Two fermions and an impurity in a one-dimensional trap

Two identical fermions A of mass 1 and an atom B of mass 4 move on a continuous line, each in a harmonic trap with ħ = ω = 1. Pairs repel by gδ(x − x′), with g(AB) = 1. E is the second level of even parity of the internal motion, without the centre of mass's ½.

Bounds are rounded outwards (lower ones down, upper ones up). Gaps come from the printed numbers.

In mass-scaled coordinates this is a plane oscillator, where a pair of reduced mass μ makes a δ line of strength γ = g√μ: 1√(4/5) = 0.89443 for AB. Each ordering fills a wedge of angle φ, with cos²φ = (1/2) × (4/5)/1² = 2/5 (50.768°) for AAB and cos²φ = (4/5) × (4/5)/4² = 1/25 (78.463°) for ABA. Free levels are 3, 5, 5, 7, 7, 7, 9, 9, …, and hard cores on all three pairs give 1 + 360°/78.463° in ABA, so 5 ≤ E ≤ 5.589.

In the free states with (3, 1) and (1, 3) quanta along and across AA, √π V = 2 × 0.89443 × [[39/125, 36/125], [36/125, 54/125]] ≈ [[0.558, 0.515], [0.515, 0.773]], with eigenvalues 0.139 and 1.192, so first order estimates 5 + 0.139/√π = 5.078.

Weinstein weakens each line by letting it act on only n Hermite modes. With G their free resolvent, each negative eigenvalue of 1/γ + G(ε) is a level lifted above ε. One mode for each line lifts this level by less than 0.01.

Rayleigh–Ritz with polynomials in each wedge's polar coordinates gives upper bounds. Gaps are relative to the shift from 5, about 0.0790.
n | trial functions | lower | upper | gap | time
1 | hard cores | 5.00 | 5.59 | 747% | 30 ms
2 | hard cores | 5.04 | 5.59 | 696% | 40 ms
4 | 36 | 5.079040 | 5.079102 | 0.078% | 40 ms
8 | 78 | 5.07904321 | 5.07904331 | 0.00013% | 50 ms
So 5.07904321 ≤ E ≤ 5.07904331.

The same methods enclose the other low levels of this symmetry.
level | free | bounds (lower at n = 8) | all cores hard
lowest | 3 | [3.557110, 3.557112] | 1 + 180°/50.768° ≈ 4.546 in AAB
third | 5 | [5.515156, 5.515161] | 3 + 180°/50.768° ≈ 6.546 in AAB
fourth | 7 | [7.068144, 7.068146] | 3 + 360°/78.463° ≈ 7.588 in ABA
fifth | 7 | [7.275329, 7.275330] | 1 + 360°/50.768° ≈ 8.091 in AAB
sixth | 7 | [7.486934, 7.486944] | 5 + 180°/50.768° ≈ 8.546 in AAB

Scaling all couplings:
g(AB) | lower at n = 16 | upper
0.1 | 5.0078738 | 5.0078739
0.5 | 5.0396063 | 5.0396064
2 | 5.1529510 | 5.1529511
10 | 5.4219526 | 5.4219527